Ground-state phase diagram of the Ising model on the three-layer fcc(100) film

The infinite three-layer fcc(100) film consists of the integer points (x, y, z) with x + y + z even and z = 0, 2 (type A) or 1 (type B), with metric R² = x² + y² + z². Each site has a spin σ = ±1, and H = Σ J σᵢσⱼ, counting each pair once, with couplings labelled by symmetry class.

class | R² | example | pairs per site
1 | 2 | (0,0,0) to (1,0,1), A–B | 8/3
1′ | 2 | (0,0,0) to (1,1,0), A–A | 4/3
1″ | 2 | (1,0,1) to (0,1,1), B–B | 2/3
2″ | 4 | (0,0,0) to (0,0,2), A–A, Δz = ±2 | 1/3

Bound the ground-state energy per site, E₀, for all real J₁, J₁′, J₁″ and J₂″.

With spatial averages C = ⟨σᵢσⱼ⟩, the energy per site is E = (8/3)J₁C₁ + (4/3)J₁′C₁′ + (2/3)J₁″C₁″ + (1/3)J₂″C₂″. An inequality that holds in every state of a small cluster can be averaged over all the cluster's symmetry images. That makes it a linear constraint on these moments in any configuration, periodic or not. Below, a, b, c, … are the values on a cluster's sites, in order, and brackets give the classes of their pairs.

On the right triangle a (0,0,0), b (1,0,1), c (0,0,2) [ab, bc in class 1; ac in 2″], ⟨(a−b+c)²⟩ = 3 − 4C₁ + 2C₂″ ≥ 1, as the sum is odd, so L₁ = 1 − 2C₁ + C₂″ ≥ 0.
On the equilateral triangle a (0,0,0), b (1,0,1), c (0,1,1) [ab, ac in 1; bc in 1″], (b+c−a)² ≥ 1 gives L₂ = 1 − 2C₁ + C₁″ ≥ 0.
On (0,0,0), (1,1,0), (1,0,1) [ac, bc in 1; ab in 1′], (a+b−c)² ≥ 1 gives L₃ = 1 − 2C₁ + C₁′ ≥ 0.
On the sites of L₁, (a+b+c)² ≥ 1 gives L₄ = 1 + 2C₁ + C₂″ ≥ 0.
On the sites of L₂, (a+b+c)² ≥ 1 gives L₅ = 1 + 2C₁ + C₁″ ≥ 0.
On the sites of L₃, (a+b+c)² ≥ 1 gives L₆ = 1 + 2C₁ + C₁′ ≥ 0.

These, with the obvious 1 − C₁′ ≥ 0, 1 − C₁″ ≥ 0 and 1 − C₂″ ≥ 0, enclose a polytope with 9 vertices. As E is linear, its least value at a vertex bounds E₀ from below.

vertex | k with Lₖ = 0 | C₁ | C₁′ | C₁″ | C₂″ | E
I | 1, 2, 3 | 1 | 1 | 1 | 1 | (8J₁ + 4J₁′ + 2J₁″ + J₂″)/3
II | 1, 4 | 0 | 1 | 1 | −1 | (4J₁′ + 2J₁″ − J₂″)/3
III | 4, 5, 6 | −1 | 1 | 1 | 1 | (4J₁′ + 2J₁″ + J₂″ − 8J₁)/3
IV | 2, 5 | 0 | 1 | −1 | 1 | (4J₁′ − 2J₁″ + J₂″)/3
V | 1, 2, 4, 5 | 0 | 1 | −1 | −1 | (4J₁′ − 2J₁″ − J₂″)/3
VI | 3, 6 | 0 | −1 | 1 | 1 | (2J₁″ + J₂″ − 4J₁′)/3
VII | 1, 3, 4, 6 | 0 | −1 | 1 | −1 | (2J₁″ − 4J₁′ − J₂″)/3
VIII | 2, 3, 5, 6 | 0 | −1 | −1 | 1 | (J₂″ − 4J₁′ − 2J₁″)/3
IX | 1, 2, 3, 4, 5, 6 | 0 | −1 | −1 | −1 | (−4J₁′ − 2J₁″ − J₂″)/3

Periodic structures realize these:
I: σ = +1 everywhere.
II: σ = +1 only at (0,0,0), with periods (1,1,0), (1,−1,0) (3-site cell).
III: σ = +1 on type A and σ = −1 on type B.
IV: σ = +1 only where 2x + z ≡ 1 mod 4 (6-site cell).
V: σ = −1 only at (0,0,0), (1,1,0), (1,0,1), with periods (2,0,0), (0,2,0) (6-site cell).
VI: σ = +1 only at (0,0,0), (0,0,2), with periods (2,0,0), (0,2,0) (6-site cell).
VII: σ = +1 only where 2x + z ≡ 0 mod 4 (6-site cell).
VIII: σ = −1 only where y ≡ 0 mod 2 (6-site cell).
IX: σ = −1 only where 2x + z ≡ 0, 1 mod 4 (6-site cell).

As all 9 are realized, the bound is always exact. A realized vertex is a ground state wherever no adjacent vertex (in brackets) is lower, for example:
VII: 4J₁ + 4J₁′ + J₂″ ≥ 0 (I), J₁′ ≥ 0 (II), 4J₁′ + J₂″ ≥ 4J₁ (III), J₂″ ≥ 0 (VI), J₁″ ≤ 0 (IX).
VIII: 2J₁ + 2J₁′ + J₁″ ≥ 0 (I), 2J₁′ + J₁″ ≥ 2J₁ (III), J₁′ ≥ 0 (IV), J₁″ ≥ 0 (VI), J₂″ ≤ 0 (IX).
IX: 4J₁ + 4J₁′ + 2J₁″ + J₂″ ≥ 0 (I), 4J₁′ + 2J₁″ + J₂″ ≥ 4J₁ (III), J₁′ ≥ 0 (V), J₁″ ≥ 0 (VII), J₂″ ≥ 0 (VIII).

The last table starts from the box in which each moment has its own range, and admits the Lₖ by cluster size. It counts the region's vertices and those that a structure realizes. The searches whose results were kept took 0.4 s.

inequalities | vertices | realized | relative volume
none | 16 | 2 | 4.00
up to 3 sites | 9 | 9 | 1.00